Building Bazley's bound for ¹A′, ³A′ and ³A″ in He₂H³⁺ (isosceles triangle with apex angle 75°, R = 1.25 bohr)

Two electrons move in the continuum around fixed nuclei: He(1) and H are each a distance R from He(2), at an angle of 75°, where R = 1.25. In atomic units Ĥ = h₁ + h₂ + 1/r₁₂, with h = −∇²/2 − 2/r_He(1) − 2/r_He(2) − 1/r_H. Energies omit the nuclear repulsion, 2/1.25 + 4/1.25 + 2/1.522 ≈ 6.114. The point group is Cs, with He(1) at (0.73, 0, 0), He(2) at (−0.45, −0.42, 0) and H at (−0.55, 0.83, 0). In each of the sectors ¹A′ (totally symmetric), ³A′ and ³A″ (transforming like z), the levels are E₀ ≤ E₁ ≤ …, with each multiplet counted once. Which configurations carry the lower bound on E₀?

Bounds are rounded outwards (lower ones down, upper ones up). Gaps and percentages come from the printed numbers.

The states of h below −0.57 are counted by the eigenvalues above 1 of its Birman–Schwinger kernel. Expanding that in 1950 Sturmians, with a bound on the rest, shows that eigenvalue number 31 is at most 0.965, so there are only 30: 20×a′ + 10×a″. Gaussian orbitals |i⟩ approximate those, and 5×a′ + 3×a″ more, marked °, allow for correlation. Bounds on their residuals prove h ≥ Σ eᵢ|i⟩⟨i| − 0.57(1 − P), where P projects on all 38. These are the main ones used below, with their radius about the centre of charge, their mean inverse distance from each kind of centre (which shows where they sit) and their e:

orbital | √⟨r²⟩ | ⟨1/r_He(1)⟩ | ⟨1/r_He(2)⟩ | ⟨1/r_H⟩ | e
1a′ | 0.873 | 1.41 | 1.59 | 0.84 | −4.773
2a′ | 1.11 | 1.59 | 1.38 | 0.71 | −3.465
3a′ | 1.39 | 0.73 | 0.87 | 1.30 | −2.654
1a″ | 1.55 | 0.74 | 0.77 | 0.65 | −2.233
4a′ | 2.2 | 0.60 | 0.66 | 0.50 | −1.835
5a′ | 2.1 | 0.64 | 0.65 | 0.58 | −1.516
7a′ | 2.6 | 0.55 | 0.52 | 0.42 | −1.360
2a″ | 2.3 | 0.54 | 0.52 | 0.48 | −1.350
4a″ | 3.4 | 0.39 | 0.40 | 0.36 | −1.114
10a′ | 4.1 | 0.33 | 0.36 | 0.30 | −0.962
11a′ | 4.2 | 0.35 | 0.35 | 0.32 | −0.832
10a″ | 5.8 | 0.24 | 0.25 | 0.23 | −0.663
20a′ | 6.7 | 0.21 | 0.22 | 0.20 | −0.591
21a′° | 2.5 | 1.05 | 1.02 | 0.73 | −0.372
24a′° | 2.5 | 1.34 | 1.08 | 0.56 | −0.204
13a″° | 2.9 | 0.77 | 0.84 | 0.58 | −0.141
25a′° | 2.9 | 0.91 | 1.27 | 0.58 | 0.020

Without repulsion a configuration has its bare energy, the sum of its e. A state with an electron outside P is only known to lie above −4.773 − 0.57 = −5.343, a ceiling on every bound from these orbitals. Bazley's projection restores part of the repulsion: by Cauchy–Schwarz, 1/r₁₂ is at least the operator that is (Q r₁₂ Q)⁻¹ on a set Q of configurations and 0 elsewhere, so that replacement lowers every level. A bound is set either by an eigenvalue of the matrix inside Q or by something left outside. Q starts from the lowest configuration. Each later step adds the lowest one outside if that holds the bound down, and otherwise the one that gains most at that step. The first few give a certificate: with their bare energies D on a diagonal and a rounded matrix M ≥ Q r₁₂ Q, completing squares in D + M⁻¹ − x leaves as many negative ones as there are eigenvalues below x. That is done with the exact M⁻¹ and shown rounded, without terms under 0.0005, and rounding M and x can leave it a little below the table's row for the same configurations. The conclusions use each table's last row, and not these short certificates.

¹A′ has 25·26/2 (a′⊗a′) + 13·14/2 (a″⊗a″) = 416 configurations. From above, 256 correlated Gaussians give −8.4568, which leaves 1.0892 to recover from bare (1a′)².

added to Q | its bare energy | bound set by | E₀ ≥ | recovered
(1a′)² | −4.773 − 4.773 = −9.546 | Q's matrix | −8.645 | 82.7%
(2a′)² | −3.465 − 3.465 = −6.930 | Q's matrix | −8.613 | 85.7%
1a′ 4a′ | −4.773 − 1.835 = −6.608 | Q's matrix | −8.591 | 87.7%
1a′ 25a′° | −4.773 + 0.020 = −4.753 | Q's matrix | −8.582 | 88.5%
1a′ 10a′ | −4.773 − 0.962 = −5.735 | Q's matrix | −8.574 | 89.2%
1a′ 20a′ | −4.773 − 0.591 = −5.364 | Q's matrix | −8.565 | 90.1%
(3a′)² | −2.654 − 2.654 = −5.308 | Q's matrix | −8.561 | 90.4%
all 416 |  | Q's matrix | −8.513 | 94.8%

For the first three, with x = −8.593:

rows of M | rows of M⁻¹, to four decimals | diagonal of D + M⁻¹ − x
1.110  −0.272  −0.269 | 0.9732  0.1827  0.1138 | 0.0202
−0.272  1.376  0.117 | 0.1827  0.7645  −0.0191 | 2.4275
−0.269  0.117  2.113 | 0.1138  −0.0191  0.4888 | 2.4738

The quadratic form is about 2.474(v₃ + 0.046v₁ − 0.008v₂)² + 2.427(v₂ + 0.076v₁)² + 0.0011v₁². Outside Q nothing is below 1a′ 2a′ at −8.238, so E₀ ≥ −8.593, against the table's −8.591.

³A′ has 25·24/2 (a′⊗a′) + 13·12/2 (a″⊗a″) = 378 configurations. From above, 256 correlated Gaussians give −7.5134, which leaves 0.7246 to recover from bare 1a′ 2a′.

added to Q | its bare energy | bound set by | E₀ ≥ | recovered
1a′ 2a′ | −4.773 − 3.465 = −8.238 | Q's matrix | −7.589 | 89.6%
2a′ 4a′ | −3.465 − 1.835 = −5.300 | Q's matrix | −7.580 | 90.8%
2a′ 5a′ | −3.465 − 1.516 = −4.981 | Q's matrix | −7.575 | 91.5%
2a′ 21a′° | −3.465 − 0.372 = −3.837 | Q's matrix | −7.571 | 92.1%
1a′ 24a′° | −4.773 − 0.204 = −4.977 | Q's matrix | −7.568 | 92.5%
1a′ 7a′ | −4.773 − 1.360 = −6.133 | Q's matrix | −7.564 | 93.0%
2a′ 11a′ | −3.465 − 0.832 = −4.297 | Q's matrix | −7.562 | 93.3%
all 378 |  | Q's matrix | −7.531 | 97.6%

For the first three, with x = −7.576:

rows of M | rows of M⁻¹, to four decimals | diagonal of D + M⁻¹ − x
1.542  −0.251  −0.183 | 0.6661  0.0711  0.0506 | 0.0041
−0.251  2.275  0.106 | 0.0711  0.4481  −0.0153 | 2.7241
−0.183  0.106  2.260 | 0.0506  −0.0153  0.4473 | 3.0423

The quadratic form is about 3.042(v₃ + 0.017v₁ − 0.005v₂)² + 2.724(v₂ + 0.026v₁)² + 0.0014v₁². Outside Q nothing is below 1a′ 3a′ at −7.427, so E₀ ≥ −7.576, against the table's −7.575.

³A″ has 25·13 (a′⊗a″) = 325 configurations. From above, 256 correlated Gaussians give −6.3666, which leaves 0.6394 to recover from bare 1a′ 1a″.

added to Q | its bare energy | bound set by | E₀ ≥ | recovered
1a′ 1a″ | −4.773 − 2.233 = −7.006 | Q's matrix | −6.433 | 89.6%
1a′ 4a″ | −4.773 − 1.114 = −5.887 | Q's matrix | −6.423 | 91.2%
1a″ 4a′ | −2.233 − 1.835 = −4.068 | Q's matrix | −6.416 | 92.3%
1a′ 13a″° | −4.773 − 0.141 = −4.914 | Q's matrix | −6.412 | 92.9%
1a′ 10a″ | −4.773 − 0.663 = −5.436 | Q's matrix | −6.407 | 93.7%
2a′ 2a″ | −3.465 − 1.350 = −4.815 | Q's matrix | −6.403 | 94.3%
1a″ 25a′° | −2.233 + 0.020 = −2.213 | Q's matrix | −6.402 | 94.5%
all 325 |  | Q's matrix | −6.380 | 97.9%

For the first three, with x = −6.417:

rows of M | rows of M⁻¹, to four decimals | diagonal of D + M⁻¹ − x
1.745  −0.389  −0.258 | 0.5970  0.0701  0.0563 | 0.0080
−0.389  3.249  0.078 | 0.0701  0.3162  −0.0025 | 0.8462
−0.258  0.078  2.640 | 0.0563  −0.0025  0.3844 | 2.7334

The quadratic form is about 2.733(v₃ + 0.021v₁ − 0.001v₂)² + 0.846(v₂ + 0.083v₁)² + 0.0010v₁². Outside Q nothing is below 1a′ 2a″ at −6.123, so E₀ ≥ −6.417, against the table's −6.416.

Taking out of the full Q every configuration with an orbital of one symmetry lowers the bounds by:

orbitals | ¹A′ | ³A′ | ³A″
a′ | 1.033 (to bare (1a′)²) | 0.707 (to bare 1a′ 2a′) | 0.626 (to bare 1a′ 1a″)
a″ | 0.014 | 0.003 | 0.626 (to bare 1a′ 1a″)

The full bounds took 27 s. In the vector that attains each (uncertified), the slack comes from the projected repulsion and from replacing h by e. Those two parts reach from the unrounded bound up to that vector's own true energy, and so need not add up to the gap to the Gaussians' upper bound. That gap is also given relative to the ionization energy (the ion's ground energy, from a separate trial function, less this level's upper bound: −4.769 + 8.456 = 3.687 for ¹A′, −4.769 + 7.513 = 2.744 for ³A′, −4.769 + 6.366 = 1.597 for ³A″).

sector | leading weights | true − projected repulsion | ⟨h₁ + h₂⟩ − bare | gap
¹A′ | (1a′)² 0.980, (2a′)² 0.0091, 1a′ 4a′ 0.0049 | 1.0322 − 0.9755 = 0.0567 | 0.0084 | 0.0562 (1.5%)
³A′ | 1a′ 2a′ 0.994, 2a′ 4a′ 0.0011, 1a′ 7a′ 0.00092 | 0.7014 − 0.6911 = 0.0103 | 0.0084 | 0.0176 (0.64%)
³A″ | 1a′ 1a″ 0.980, 1a′ 4a″ 0.013 | 0.6076 − 0.5982 = 0.0094 | 0.0059 | 0.0134 (0.84%)